Is there a gap in a qubit chain with the move 010 ↔ 100?

Each site of an infinite chain has the states |0⟩, |1⟩, and H = Σhᵢ, where hᵢ acts on 3 consecutive sites as 3P₁ + P₂, with orthogonal projectors on
P₁: 3|010⟩ + 2|100⟩
P₂: the span of |001⟩, |111⟩
Bound Δ, the infimum of the positive spectrum over all finite defects and domain walls between zero-energy states.

All bounds are rounded outwards (lower ones down, upper ones up). The percentage width comes from the printed bounds, as does the percentage after “at least”, which is rounded down.

The moves conserve the count N(1). Up to period 3, the repeating patterns on which no term acts are 0 and 011.

Upper bounds. H maps a finite defect in such patterns only to other shapes and positions of it, and any positive level among these is at least Δ (z is the Bloch phase per step, tried at ±1). A search of hundreds of defects for low levels gave these examples:
- …000 110 101101… and …000 1110 011011… form a closed class, which stays in place. On it 13H = [[40,18], [18,51]]. Here the lowest level is (91 − √1417)/26 ≤ 2.053.
- …000 1 000… only hops, in steps of 1. On it 13H = 52 + 18z + 18z⁻¹. At z = −1 this is 16/13.
- …000 110110… cannot move. On it H = 1.
- …110110 000… reaches more than 1000 shapes. Keeping 3, 10, 40, 200, 1000 of them, always adding the narrowest neighbour (widths up to 3, 5, 7, 9, 12), and minimizing ⟨H²⟩/⟨H⟩, which ignores zero modes, gives Δ ≤ 0.860, 0.448, 0.4195, 0.41850, 0.41847.

On 4 sites, h₁+h₂ splits the strings on which it acts into connected classes:
0001 (and 3 more with this spectrum): 1
0010 0100 1000: [[40,18,0], [18,39,18], [0,18,12]]/13, characteristic polynomial 169x³ − 1183x² + 1860x − 144, eigenvalues 0.0816, 2.22, 4.69
0101 1001: [[27,18], [18,25]]/13, characteristic polynomial 13x² − 52x + 27, eigenvalues (26 − 5√13)/13, (26 + 5√13)/13
1010 1100: [[27,18], [18,12]]/13, eigenvalues 0, 3
1111: 2

On 5 sites, h₁+h₂+h₃ has these classes:
00001 (and 5 more with this spectrum): 1
00010 00100 01000 10000: [[40,18,0,0], [18,52,18,0], [0,18,39,18], [0,0,18,12]]/13, characteristic polynomial 169x⁴ − 1859x³ + 6268x² − 6612x + 576, eigenvalues 0.0955, 1.85, 3.44, 5.62
00101 01001 10001: [[40,18,0], [18,52,18], [0,18,25]]/13, eigenvalues 1, 34/13, 70/13
00111 (and 2 more with this spectrum): 2
01010 01100 10010 10100 11000: [[54,18,18,0,0], [18,12,0,0,0], [18,0,52,18,0], [0,0,18,39,18], [0,0,0,18,12]]/13, eigenvalues 0.0742, 0.369, 2.38, 4.16, …
01011 10011 (and 2 more with this spectrum): [[27,18], [18,25]]/13, characteristic polynomial 13x² − 52x + 27, eigenvalues (26 − 5√13)/13, (26 + 5√13)/13
11111: 3

Lower bounds. Let εₘ be the least nonzero level of m consecutive terms with open ends. Terms more than 2 apart commute, so their products are ≥ 0, and ‖h‖ ≤ 3. Squaring the block and adding its translates, as Knabe did, then gives Δ ≥ (mεₘ − 2² × 3)/(m − 2), which no length below makes positive. More flexibly, a semidefinite program makes Σᵢⱼhᵢhⱼ/(m − |i − j|) − γΣhᵢ/m + Y⊗1 − 1⊗Y ≥ 0 on the block, where Y acts on the excited states of m − 1 terms, within each class of strings that they connect. Over all translates Y cancels and only distant products are missing, so H² ≥ γH and Δ ≥ γ.
m | largest matrix | εₘ ≥ | in the class of | unknowns in Y | γ | seconds
3 | 5 | 0.0742 | 01010 | 15 | fails (≈ −1.9) | 0.03
4 | 9 | 0.0961 | 001010 | 50 | 0.213 | 0.1
5 | 14 | 0.0983 | 0000010 | 141 | 0.402 | 0.3
6 | 28 | 0.0984 | 00000010 | 421 | 0.4141 | 0.6
7 | 48 | 0.0984 | 000000010 | 1283 | 0.41757 | 1
8 | 90 | 0.0984 | 0000000010 | 4155 | 0.41830 | 16
9 | 165 | 0.0984 | 00000000010 | – | not run | 0.5

What mattered at m = 7. Each version of that inequality is limited by a worst block state (uncertified), whose products at distance 0, 1, … add up to about the best γ, in units of its energy. With Y = 0 it has ≈0, ≈0, 4, <1, 53, 3, 40% of its energy on successive terms, whereas Y forces equal shares.
version | % of its energy in the leading parts of h | products by distance | γ
Y = 0 | P₁: 93, P₂: 7 | 2.868, −0.209, −3.421, 0.117, 0.155, ≈0, ≈0 | none
no products beyond distance 2 | P₁: 83, P₂: 17 | 2.652, −0.859, −1.995 | none
full | P₁: 88, P₂: 12 | 2.755, −0.795, −2.012, 0.369, 0.091, 0.007, 0.003 | 0.41757

So 0.41830 ≤ Δ ≤ 0.41847, a width of 0.041% of the upper bound. The level ε₉ ≤ 0.0985, with 51, 41, 7, 1, <1, ≈0, ≈0, ≈0, ≈0% of its energy on successive terms, lies at least 76% below Δ: the ends put it inside the bulk gap.